Weighted cluster bounds for the spinless t–V model on the kagome strip at n = 1/2

Spinless fermions move on an infinite one-dimensional lattice with sites A, B, C, D and E in each cell. Each cell's bonds, with the far end's cell offset in brackets, are of three types:
  α (spokes): A–B, A–C, A–D, A–E
  β (edges): B–D, C–E
  γ (edges): D–B(1), E–C(1)
Coordination numbers are 4 for A, and 3 for B, C, D and E.

  H = Σ_bonds [−t T_ij + V q_i q_j],

with T_ij = c†_i c_j + h.c. and q_i = n_i − ½. Here t = 1 and V = −1. There are n = 1/2 fermions per site, or 5/2 per cell, and e is the ground-state energy per site. How well do clusters of 2 to 14 sites bound e from below?

Bounds are rounded outwards (lower ones down, upper ones up), and a tiny safety margin can shift even round values. Unless stated otherwise, gaps and percentages come from the printed numbers.

Single bonds. First write H as a sum of two-site operators h.
  α, 4 per cell (1 = A, 2 = B): h = −T_12 − q_1 q_2. With N = 0 to 2 fermions the lowest levels are −0.25, −0.75 and −0.25.
  β, 2 per cell (1 = B, 2 = D): the same h as α.
  γ, 2 per cell (1 = D, 2 = B): the same h as α.
The minima add, so e ≥ [4 × (−0.75) + 2 × (−0.75) + 2 × (−0.75)]/5 = −1.2000.

Upper bounds come from trial states. Uncorrelated sites, filled at random, have energy 0. A Hartree–Fock state with about equal densities on equivalent sites gives e ≤ −0.6761. Matrix-product states of bond dimension 16, 40 and 100 give e ≤ −0.6839, −0.6879 and −0.6886. A gap is the distance from a lower bound to −0.6886, relative to the energy 0.6886 gained over the uncorrelated sites.

Anderson's clusters. Averaging a ground state over the lattice's symmetries keeps its energy and gives equivalent terms equal means. The equivalent sites are B ~ C ~ D ~ E. So if a cluster operator h has the same total coefficient, for each type of term, as one cell of H − μ Σ q_i, then 5e = ⟨h⟩, which is at least the lowest level λ of h over all sectors of particle number. Each bound has its own best μ, and a cluster's means refer to a mixture of the lowest states of h with the right density. Several clusters (I, II, …) may share h, and then their λ add. In equal sharing, each of them counts once for every symmetric copy that it has per cell. The table gives the lower bound on e when each total is shared equally, and when the shares are optimized. Sites are named by position, so B1 is site B of cell 1.
row | sites | shape | bonds | largest sector | equal weights | optimized | gap | seconds
(a) | A0 B0 D0; A0 D0 B1 | triangle; path | 2α 1β; 1α 1γ | 3 | −0.9447 | −0.8490 | 23% | <0.1
(b) | A0 B0 D0; B0 D0 B1 | triangle; path | 2α 1β; 1β 1γ | 3 | −0.9464 | −0.8587 | 25% | <0.1
(c) | A0 B0 D0 B1 | triangle, one dangling site | 2α 1β 1γ | 6 | −0.8347 | −0.7681 | 12% | <0.1
(d) | A0 B0 D0 E0 B1 | triangle, two dangling sites | 3α 1β 1γ | 10 | −0.8152 | −0.7622 | 11% | <0.1
(e) | D0 A1 B1 D1 B2 | triangle, two dangling sites | 2α 1β 2γ | 10 | −0.7979 | −0.7599 | 10% | <0.1
(f) | A0 B0 C0 D0 E0 B1 | two triangles, one dangling site | 4α 2β 1γ | 20 | −0.8058 | −0.7486 | 8.7% | 0.1
(g) | A0 B0 C0 D0 E0 B1 C1 | two triangles, two dangling sites | 4α 2β 2γ | 35 | −0.7690 | −0.7430 | 7.9% | 0.1
(h) | A0 B0 C0 D0 E0 A1 B1 C1 | two triangles, 6-ring | 6α 2β 2γ | 70 | −0.7775 | −0.7402 | 7.5% | 0.2
(i) | D0 E0 A1 B1 C1 D1 E1 B2 | two triangles, three dangling sites | 4α 2β 3γ | 70 | −0.7627 | −0.7337 | 6.5% | 0.2
(j) | A0 B0 C0 D0 E0 A1 B1 C1 D1 | three triangles, 6-ring | 7α 3β 2γ | 126 | −0.7428 | −0.7205 | 4.6% | 0.6
(k) | D0 E0 A1 B1 C1 D1 E1 B2 C2 | two triangles, four dangling sites | 4α 2β 4γ | 126 | −0.7484 | −0.7302 | 6.0% | 0.1
(l) | A0 B0 C0 D0 E0 A1 B1 C1 D1 E1 | four triangles, 6-ring | 8α 4β 2γ | 252 | −0.7276 | −0.7126 | 3.5% | 0.3
(m) | A0 B0 C0 D0 E0 A1 B1 C1 D1 E1 B2 C2 | four triangles, 6-ring, two dangling sites | 8α 4β 4γ | 924 | −0.7363 | −0.7099 | 3.1% | 2
(n) | A0 B0 C0 D0 E0 A1 B1 C1 D1 E1 A2 B2 C2 D2 | five triangles, two 6-rings | 11α 5β 4γ | 3432 | −0.7226 | −0.7050 | 2.4% | 18
(o) | D0 E0 A1 B1 C1 D1 E1 A2 B2 C2 D2 E2 B3 C3 | four triangles, 6-ring, four dangling sites | 8α 4β 6γ | 3432 | −0.7370 | −0.7061 | 2.5% | 3
With equal weights (f), (h), (m) and (o) each lose to some smaller cluster. Optimized, (j) with 9 sites beats every equal-weight row. At equal size, optimized (i) beats (h) despite having fewer bonds.

Number the sites as listed, from 1. Row (a) has bonds α 12 13, β 23 in I and α 12, γ 23 in II. Its optimized weights, at μ = 0.69, round to
  h on I = −1.81(T_12 + T_13)/2 − 2 T_23 + 0.82(q_1 q_2 + q_1 q_3)/2 − 2 q_2 q_3 − 0.82 q_1 − 2.41(q_2 + q_3)/2.
  h on II = −2.19 T_12 − 2 T_23 − 4.82 q_1 q_2 − 2 q_2 q_3 + 0.13 q_1 − 0.26 q_2 − 0.09 q_3.
With 0, 1, 2, … fermions the lowest levels are about 1.32, −1.909, −1.910, −1.910 on I; −1.60, −2.334, −2.337, −1.82 on II. The proved minima give e ≥ [−1.9101 − 2.3374]/5 = −0.8495. A separate certificate, not shown, has less rounded coefficients, and its own minima over all particle numbers give −0.8490.

Row (e) has bonds α 23 24, β 34, γ 13 45. Its optimized weights, at μ = 0.45, round to
  h = −4(T_23 + T_24)/2 − 2 T_34 − 2(T_13 + T_45)/2 − 4(q_2 q_3 + q_2 q_4)/2 − 2 q_3 q_4 − 2(q_1 q_3 + q_4 q_5)/2 − 0.45 q_2 + 0.24(q_1 + q_5)/2 − 2.04(q_3 + q_4)/2.
The levels are about −0.88, −3.58, −3.799, −3.799, −3.33, −3.13. The proved minimum gives e ≥ −3.7994/5 ≥ −0.7599.

Row (f) has bonds α 12 13 14 15, β 24 35, γ 46. Its optimized weights, at μ = 0.26, round to
  h = −0.97 T_12 − 1.21(T_13 + T_15)/2 − 1.82 T_14 − 1.68 T_24 − 0.32 T_35 − 2 T_46 − 1.11 q_1 q_2 − 1.66(q_1 q_3 + q_1 q_5)/2 − 1.23 q_1 q_4 − 1.4 q_2 q_4 − 0.6 q_3 q_5 − 2 q_4 q_6 − 0.26 q_1 − 0.52 q_2 − 0.43(q_3 + q_5)/2 − 0.48 q_4 + 0.39 q_6.
The levels are about −1.35, −3.45, −3.741, −3.743, −3.745, −3.751, −2.65. The proved minimum gives e ≥ −3.7511/5 ≥ −0.7503. A separate certificate with less rounded coefficients gives −0.7486.

Row (j) has bonds α 12 13 14 15 67 68 69, β 24 35 79, γ 47 58. In its certificate, at μ = 0.4, h is the sum over rows of the coefficient times the average of the operators.
operators | equal share | mean at equal shares (uncertified) | optimized coefficient, rounded
T_ij on α bonds, total −4:
  T_12 | 1/7 | 0.52 | −0.7
  T_13 | 1/7 | 0.55 | −0.46
  T_14 | 1/7 | 0.36 | −1.14
  T_15 | 1/7 | 0.38 | −0.55
  T_67 | 1/7 | 0.35 | −0.71
  T_68 | 1/7 | 0.54 | −0.12
  T_69 | 1/7 | 0.57 | −0.32
T_ij on β bonds, total −2:
  T_24 | 1/3 | 0.52 | −0.94
  T_35 | 1/3 | 0.54 | −0.32
  T_79 | 1/3 | 0.50 | −0.74
T_ij on γ bonds, total −2:
  T_47 | 1/2 | 0.61 | −1.69
  T_58 | 1/2 | 0.67 | −0.31
q_i q_j on α bonds, total −4:
  q_1 q_2 | 1/7 | −0.06 | −0.69
  q_1 q_3 | 1/7 | −0.07 | −0.76
  q_1 q_4 | 1/7 | −0.03 | −1.06
  q_1 q_5 | 1/7 | −0.03 | −0.75
  q_6 q_7 | 1/7 | −0.02 | −0.44
  q_6 q_8 | 1/7 | −0.06 | −0.23
  q_6 q_9 | 1/7 | −0.06 | −0.07
q_i q_j on β bonds, total −2:
  q_2 q_4 | 1/3 | −0.05 | −0.95
  q_3 q_5 | 1/3 | −0.06 | −0.57
  q_7 q_9 | 1/3 | −0.05 | −0.48
q_i q_j on γ bonds, total −2:
  q_4 q_7 | 1/2 | −0.07 | −1.6
  q_5 q_8 | 1/2 | −0.10 | −0.4
q_i on A, total −0.4:
  q_1 | 1/2 | −0.09 | −0.18
  q_6 | 1/2 | −0.04 | −0.22
q_i on B, C, D and E, total −1.6:
  q_2 | 1/7 | 0.02 | −0.38
  q_3 | 1/7 | 0.02 | −0.11
  q_4 | 1/7 | 0.01 | −0.41
  q_5 | 1/7 | −0.01 | −0.13
  q_7 | 1/7 | 0.004 | −0.31
  q_8 | 1/7 | 0.10 | 0.01
  q_9 | 1/7 | −0.03 | −0.27
The levels are about −1.00, −2.57, −3.40, −3.597, −3.600, −3.605, −3.605, −3.609, −3.590, −3.00. The proved minimum gives e ≥ −3.6089/5 ≥ −0.7218. A separate certificate with less rounded coefficients gives −0.7205. Equal weights let ⟨T_69⟩ exceed ⟨T_67⟩ by 0.22, and the optimum brings both to about 0.46.

Reweighting (j) gains 0.0223, or 41% of its gap at equal weights. By the unrounded bounds of separate runs, reweighting only T_ij gives 46% of that gain, only q_i q_j gives 30% and only q_i gives 14%. Reweighting all but T_ij gives 51%, all but q_i q_j gives 88% and all but q_i gives 59%.

The gap 0.0319 of (j) splits among the terms of H by the difference of their uncertified means:
term | coefficient per site | mean in the bound | in the best trial state | part of the gap
T_ij on α bonds | −0.8 | 0.4574 | 0.4499 | 0.006
T_ij on β bonds | −0.4 | 0.4495 | 0.4365 | 0.005
T_ij on γ bonds | −0.4 | 0.6252 | 0.5497 | 0.030
q_i q_j on α bonds | −0.8 | −0.0373 | −0.0384 | 0.001
q_i q_j on β bonds | −0.4 | −0.0336 | −0.0328 | −0.0003
q_i q_j on γ bonds | −0.4 | −0.0802 | −0.0549 | −0.010

Result: −0.7050 ≤ e ≤ −0.6886, a gap of 2.4%. The lower bound comes from row (n), by a separate certificate that is not shown. The best mean-field energy found, −0.6761, is too high by 0.0125 to 0.0289.